26 free fermions in a polyomino of 15 squares

· A B · · C
D E F G H I
J K L M N ·
O · · · · ·

A to O are unit squares. Spinless fermions fill the lowest 26 levels λₙ of the continuum −∇² in their union, which has hard walls. Bound each level and the total energy. Which level is sin πx sin πy?

Bounds are rounded outwards (lower ones down, upper ones up). Gaps and percentages come from the printed bounds.

With area 15, the Li–Yau bound on the sum is 2π×26²/15 ≥ 283.1. Cutting the region into rectangles, and freeing each side that isn't entirely wall, lowers every level. A rectangle's levels are π² times the sum of (half-waves/length)² along x and y:

piece | size | hard on | levels/π²
ABEFKL | 2×3 | bottom, top | 0 + (1/3)² = 1/9; (1/2)² + (1/3)² = 13/36; 0 + (2/3)² = 4/9; (1/2)² + (2/3)² = 25/36; 0 + 1 = 1; 1 + (1/3)² = 10/9; (1/2)² + 1 = 5/4; 1 + (2/3)² = 13/9; 0 + (4/3)² = 16/9; 1 + 1 = 2; (1/2)² + (4/3)² = 73/36; (3/2)² + (1/3)² = 85/36; too high: (3/2)² + (2/3)² = 97/36
CI | 1×2 | right, bottom, top | (1/2)² + (1/2)² = 1/2; (1/2)² + 1 = 5/4; too high: (1/2)² + (3/2)² = 5/2
DJO | 1×3 | left, bottom, top | (1/2)² + (1/3)² = 13/36; (1/2)² + (2/3)² = 25/36; (1/2)² + 1 = 5/4; (1/2)² + (4/3)² = 73/36; (3/2)² + (1/3)² = 85/36; too high: (3/2)² + (2/3)² = 97/36
GHMN | 2×2 | bottom, top | 0 + (1/2)² = 1/4; (1/2)² + (1/2)² = 1/2; 0 + 1 = 1; (1/2)² + 1 = 5/4; 1 + (1/2)² = 5/4; 1 + 1 = 2; 0 + (3/2)² = 9/4; too high: (1/2)² + (3/2)² = 5/2

Hard partitions raise every level:

piece | size | levels/π²
AB | 2×1 | (1/2)² + 1 = 5/4; 1 + 1 = 2; (3/2)² + 1 = 13/4; too high: (1/2)² + 2² = 17/4
CI | 1×2 | 1 + (1/2)² = 5/4; 1 + 1 = 2; 1 + (3/2)² = 13/4; too high: 2² + (1/2)² = 17/4
DEFGHJKLMN | 5×2 | (1/5)² + (1/2)² = 29/100; (2/5)² + (1/2)² = 41/100; (3/5)² + (1/2)² = 61/100; (4/5)² + (1/2)² = 89/100; (1/5)² + 1 = 26/25; (2/5)² + 1 = 29/25; 1 + (1/2)² = 5/4; (3/5)² + 1 = 34/25; (4/5)² + 1 = 41/25; (6/5)² + (1/2)² = 169/100; 1 + 1 = 2; (7/5)² + (1/2)² = 221/100; (1/5)² + (3/2)² = 229/100; (2/5)² + (3/2)² = 241/100; (6/5)² + 1 = 61/25; (3/5)² + (3/2)² = 261/100; (8/5)² + (1/2)² = 281/100; (4/5)² + (3/2)² = 289/100; (7/5)² + 1 = 74/25; 1 + (3/2)² = 13/4; too high: (9/5)² + (1/2)² = 349/100
O | 1×1 | 1 + 1 = 2; too high: 1 + 2² = 5

Crouzeix–Raviart levels μₙ on triangles of diameter at most h give 1/λₙ ≤ 1/μₙ + (0.1893h)² (Liu). This proves λ₂₉ ≥ 31.4, which lets the Lehmann–Goerisch method turn 28 piecewise polynomial Ritz functions into lower bounds. Level by level, there are four lower bounds and two upper ones:

n | ≥ cut | ≥ enclosing 6×4 box | ≥ Liu | ≥ Lehmann | ≤ Ritz | ≤ partitioned
1 | 1.09 | 0.89 | 2.18 | 2.19044 | 2.19046 | 2.87
2 | 2.46 | 1.71 | 3.69 | 3.70876 | 3.70878 | 4.05
3 | 3.56 | 2.74 | 5.19 | 5.21391 | 5.21392 | 6.03
4 | 3.56 | 3.08 | 6.12 | 6.14861 | 6.14863 | 8.79
5 | 4.38 | 3.56 | 8.11 | 8.16607 | 8.16610 | 10.27
6 | 4.93 | 4.93 | 9.23 | 9.31949 | 9.31953 | 11.45
7 | 4.93 | 5.00 | 10.10 | 10.17979 | 10.17982 | 12.34
8 | 6.85 | 5.82 | 10.51 | 10.57538 | 10.57541 | 12.34
9 | 6.85 | 6.64 | 11.87 | 11.93954 | 11.93956 | 12.34
10 | 9.86 | 6.85 | 12.50 | 12.57338 | 12.57340 | 13.43
11 | 9.86 | 7.47 | 12.67 | 12.76555 | 12.76557 | 16.19
12 | 10.96 | 8.01 | 15.28 | 15.39073 | 15.39075 | 16.68
13 | 12.33 | 9.32 | 15.62 | 15.72663 | 15.72665 | 19.74
14 | 12.33 | 9.93 | 16.34 | 16.46574 | 16.46577 | 19.74
15 | 12.33 | 10.14 | 17.65 | 17.77475 | 17.77477 | 19.74
16 | 12.33 | 10.48 | 19.03 | 19.22559 | 19.22564 | 19.74
17 | 12.33 | 10.96 | 19.60 | 19.73920 | 19.73921 | 21.82
18 | 14.25 | 12.33 | 20.99 | 21.20619 | 21.20625 | 22.61
19 | 17.54 | 12.33 | 21.71 | 21.93213 | 21.93224 | 23.79
20 | 19.73 | 12.40 | 22.55 | 22.82296 | 22.82308 | 24.09
21 | 19.73 | 14.05 | 23.96 | 24.22118 | 24.22137 | 25.76
22 | 20.01 | 14.25 | 24.61 | 24.87724 | 24.87748 | 27.74
23 | 20.01 | 15.42 | 25.78 | 26.08260 | 26.08297 | 28.53
24 | 22.20 | 15.69 | 26.85 | 27.17115 | 27.17179 | 29.22
25 | 23.30 | 15.90 | 27.71 | 28.04150 | 28.04232 | 32.08
26 | 23.30 | 16.51 | 28.37 | 28.72241 | 28.72350 | 32.08

Below, bracketing sums the cut and partitioned columns, and the finer Liu row and the last row sum theirs. The other rows are separate runs. Rows with a polynomial degree use Lehmann–Goerisch and Ritz, on meshes that are plain or graded towards the re-entrant corners. Liu's totals are compared with the last upper bound.

method | size | total ≥ | total ≤ | gap/upper | time
bracketing | 4 and 4 pieces | 311 | 474 | 34% | –
Liu, h = 0.35 | 676 edges | 371.6 | – | 12% | 70 ms
Liu, h = 0.088 | 11344 edges | 418.2 | – | 0.94% | 1.4 s
degree 2 | 197 functions | no bound, as Ritz value 28 is 32.77 | 440.2 | – | 10 ms
degree 3 | 475 functions | 413.7 | 423.4 | 2.3% | 40 ms
degree 3, graded | 985 functions | 418.9 | 422.8 | 0.92% | 80 ms
degree 5, graded | 4291 functions | 422.1809 | 422.1850 | 0.00097% | 0.3 s

The function sin πx sin πy vanishes on every grid line, so 2π² = 19.739… is an exact level. Only the enclosure of λ₁₇ contains it, so it is that level, and simple. It has 15 nodal domains, where Courant's theorem allows 17.